Band bottom of a hexagonal array of quantum dots with space group P3̄m1

A particle in the infinite continuum has H = −∇²/(4π²) + V. The cell is spanned by two unit vectors 120° apart and a perpendicular one of length 1.6. With centres in fractional coordinates, V = −0.2 in balls of radius 0.38 centred at (1/3, 2/3, 0.3) and (2/3, 1/3, 0.7); and V = 0 elsewhere. Bound its least energy E₀.

Bounds are rounded outwards (lower ones down, upper ones up), and each term in a sum's upper bound is rounded up. Percentage widths come from the printed numbers.

The balls fill f = 2×(4π/3)×0.38³/(1.6×√3/2) ≈ 0.331756 of the cell. So ⟨V⟩ ≈ −0.0663512, its variance is σ² ≈ 0.008868, and −0.2 ≤ E₀ ≤ −0.06635. Wave vectors are listed in the reciprocal basis, so exp(2πi G·r) is periodic for integers G = (h, j, l), and |G|² = (4/3)[h² + hj + j² + (75/256)l²]. The ground state is periodic, and every wave but the constant has kinetic energy t = |G|² ≥ 0.390625. Temple's bound is ⟨V⟩ − σ²/(0.390625 − 0.2 − ⟨V⟩) ≥ −0.1009. Capping all those t at 0.390625 lowers H to 0.390625 + V minus 0.390625 times the projector on the constant. So E is a lower bound if 0.390625 + V − E is positive, with harmonic mean at least 0.390625. At E = −0.09178 that mean is 1/(0.331756/0.282405 + 0.668244/0.482405) ≈ 0.390627.

The Fourier coefficients are V(G) = V f F S, where F = 3(sin x − x cos x)/x³ at x = 2π|G| × radius, and S is the mean of exp(−2πi G·r) over the centres. Let w sum |V(G)|² over a set of equivalent G, so that by Parseval the w total σ². Off the constant, H ≥ t − 0.2, so by the Schur complement any E below 0.190625 with Σ w/(t − 0.2 − E) ≤ ⟨V⟩ − E is a lower bound. Try E = −0.07279, with F and w calculated from unrounded values:

G | count | t | x | F | S | w | w/(t − 0.12721) ≤
(0, 0, 1) | 2 | 25/64 | 1.49 | 0.794 | −0.309 | 0.0005305 | 0.002014
(1, 0, 0) | 6 | 4/3 | 2.76 | 0.420 | −0.5 | 0.0011625 | 0.000964
(0, 0, 2) | 2 | 1.5625 | 2.98 | 0.350 | −0.809 | 0.0007072 | 0.000493
(1, 0, 1) | 6 | 331/192 | 3.13 | 0.306 | −0.669 | 0.001107 | 0.000694
(0, 1, 1) | 6 | 331/192 | 3.13 | 0.306 | 0.978 | 0.002365 | 0.001482
(1, 0, 2) | 6 | 139/48 | 4.06 | 0.074 | 0.914 | 0.0001216 | 0.000044
(0, 1, 2) | 6 | 139/48 | 4.06 | 0.074 | −0.105 | 1.59×10⁻⁶ | 0.000001
(0, 0, 3) | 2 | 225/64 | 4.48 | 0.002 | 0.809 | 3.41×10⁻⁸ | 0.000001

The remaining 0.002873, or 32% of σ², has t ≥ 4 and adds at most 0.000742. The total, 0.006435, is under ⟨V⟩ − E ≥ 0.006438, so E₀ ≥ −0.07279, which beats −0.09178.

In real space, cut out a ball of radius 0.43 around each dot, with a free (Neumann) wall, which can only lower the energy. These don't overlap, and H ≥ 0 between them. At E = −0.13929 the radial solution sin(qr)/r has q ≈ 1.548, no node, and u′/u ≈ −0.3108 at r = 0.38. The outer solution, with decay rate 2.345 and no slope at the wall, has the lower value −0.3111 there. Joined, they make a positive u with Hu ≥ Eu, so E₀ ≥ −0.13929, which is no better than −0.07279.

Now keep all waves below t = Λ, and write [g] for a function's matrix in them. Schur's bound subtracts ([V²] − [V]²)/(Λ − 0.2 − E) from [V]. Capping the kinetic energy at Λ replaces [V] by [1/(Λ + V − E)]⁻¹ − Λ + E, since a positive g is at least [1/g]⁻¹. Either way, E is a lower bound if t plus that matrix has no eigenvalue below E.

waves | Λ | Ritz (upper) | Schur | capped | width/(⟨V⟩ − E₀) | time
1 | 0.391 | −0.066 | −0.098 | −0.092 | 509% | 4 ms
23 | 2.90 | −0.0711 | −0.0723 | −0.0723 | 23% | 5 ms
43 | 4.39 | −0.07121 | −0.07191 | −0.07190 | 14% | 7 ms
135 | 8.85 | −0.07141 | −0.07162 | −0.07162 | 4.1% | 25 ms
391 | 52/3 | −0.071445 | −0.071522 | −0.071522 | 1.5% | 0.2 s
989 | 31.1 | −0.071460 | −0.071492 | −0.071492 | 0.63% | 2.2 s

So −0.071492 ≤ E₀ ≤ −0.071460. The table's percentages take ⟨V⟩ − E₀ as 0.0051088. From 135 waves on, the width falls about as Λ^−1.5. The Ritz state has kinetic energy 0.0052, and 38% of its weight in the balls, which fill 33%.

Second-order perturbation theory has Σw/t ≈ 0.001358 + 0.000872 + 0.000453 + 0.000642 + 0.001372 + 0.000042 + 0.000001 + 1×10⁻⁸, plus at most 0.000719. Its energy, in [−0.07182, −0.07109], isn't placed on either side of E₀ by these bounds.

At other strengths:

V scaled by | ⟨V⟩ | capped, one wave | E₀ from 391 waves
−1 | 0.06635 | 0.04774 | [0.061465, 0.061534]
0.25 | −0.01659 | −0.01807 | [−0.016906, −0.016900]
1 | −0.06635 | −0.09178 | [−0.071522, −0.071445]
4 | −0.26540 | −0.58623 | [−0.3511, −0.3498]